First stop band of a dielectric stack of three layers

An infinite stack of period 1 has thicknesses d = 0.7, 0.2 and 0.1 and permittivities ε = 5, 1 and 3. Let ν be the period over the vacuum wavelength, and λ = (2πν)². At normal incidence −(p u′)′ = λ w u, with p = 1 and w = ε. Bound the edges ν₁ and ν₂ of the first gap.

Bounds are rounded outwards (lower ones down, upper ones up). Percentages come from the printed numbers, and those after “at least” are rounded down.

The edges are the two lowest antiperiodic eigenvalues λⱼ = 1/xⱼ, and by Hadamard's theorem the period's transfer matrix has (2 + tr T)/4 = Π(1 − λxⱼ). A layer with r = d/p, m = wd and φ² = λrm multiplies (u, pu′) by [[cos φ, r sin φ/φ], [−λm sin φ/φ, cos φ]]. The running product T is a power series with exact rational coefficients, shown here cut short and rounded:

through layer | r | m | T₁₁ | T₁₂ | T₂₁ | T₂₂
1 | 0.7 | 3.5 | 1 − 1.225λ + 0.25010λ² | 0.7 − 0.28583λ | −3.5λ + 1.4292λ² | 1 − 1.225λ + 0.25010λ²
2 | 0.2 | 0.2 | 1 − 1.945λ + 0.56517λ² | 0.9 − 0.54617λ | −3.7λ + 1.7455λ² | 1 − 1.385λ + 0.33277λ²
3 | 0.1 | 0.3 | 1 − 2.33λ + 0.77078λ² | 1 − 0.69867λ | −4λ + 2.386λ² | 1 − 1.67λ + 0.51878λ²

The full, unrounded product has
(2 + tr T)/4 ≈ 1 − 1 λ + 0.3223917 λ² − 0.04097733 λ³ + 0.002771128 λ⁴ − 0.0001161986 λ⁵ + …

The xⱼ are the Green's operator's eigenvalues, all positive, and Newton's identities give its traces sₙ = Σ xⱼⁿ:
s₁ = Σr Σm/4 = 1×4/4 = 1
s₂ ≈ 1 s₁ − 0.3223917 × 2 ≈ 0.3552166
s₃ ≈ 1 s₂ − 0.3223917 s₁ + 0.04097733 × 3 ≈ 0.1557569
s₄ ≈ 1 s₃ − 0.3223917 s₂ + 0.04097733 s₁ − 0.002771128 × 4 ≈ 0.07113083
s₅ ≈ 1 s₄ − 0.3223917 s₃ + 0.04097733 s₂ − 0.002771128 s₁ + 0.0001161986 × 5 ≈ 0.03328179

Since x₁ ≤ s₁, ν₁ ≥ 0.159 (Lyapunov, Krein). The ratio sₙ/sₙ₋₁ bounds x₁ from below, being a weighted mean of the xⱼ. Likewise the roots of (s₃ − xs₂)(s₅ − xs₄) = (s₄ − xs₃)² are Ritz values, and bound x₁ and x₂ from below. From these s₂ to s₅, x² − 0.738225x + 0.123454 ≈ 0, so x₁ ≥ 0.48220 and x₂ ≥ 0.256. Each leaves less of s₅ for the other: x₁⁵ + x₂⁵ ≤ s₅, with x₂ ≤ x₁, gives x₁ ≤ 0.50295 and x₂ ≤ 0.373. The exact traces confirm all four. Without rounding, in terms of ν = 1/(2π√x), and ending at other traces, against a true gap of about 0.052607 (uncertified, from the roots of 2 + tr T):

last trace | ν₁ | ν₂ | share of the gap proved
1 | ≥ 0.159 | ≥ 0.225 | none
2 | [0.206, 0.268] | ≥ 0.245 | none
3 | [0.216, 0.241] | ≥ 0.247 | 11.4%
4 | [0.221, 0.235] | [0.250, 0.586] | 28.5%
5 | [0.2244, 0.2292] | [0.260, 0.315] | 58.5%
6 | [0.22602, 0.22668] | [0.2738, 0.2833] | 89.6%
7 | [0.226263, 0.226326] | [0.2780, 0.2795] | 98.2%
8 | [0.2262864, 0.2262922] | [0.27877, 0.27898] | 99.8%
9 | [0.2262886, 0.2262892] | [0.278879, 0.278908] | 99.97%

Nine traces take 7 ms and forbid 0.2262892 < ν < 0.278879, a band 21% as wide as its central frequency. By their upper bounds, the two edges supply at least 49% and 32% of s₁, and 77% and 22% of s₃. The travel time is Σ√(rm) ≈ 1.565 + 0.2000 + 0.1732, so Bragg's condition gives ν ≈ 0.258, inside the gap.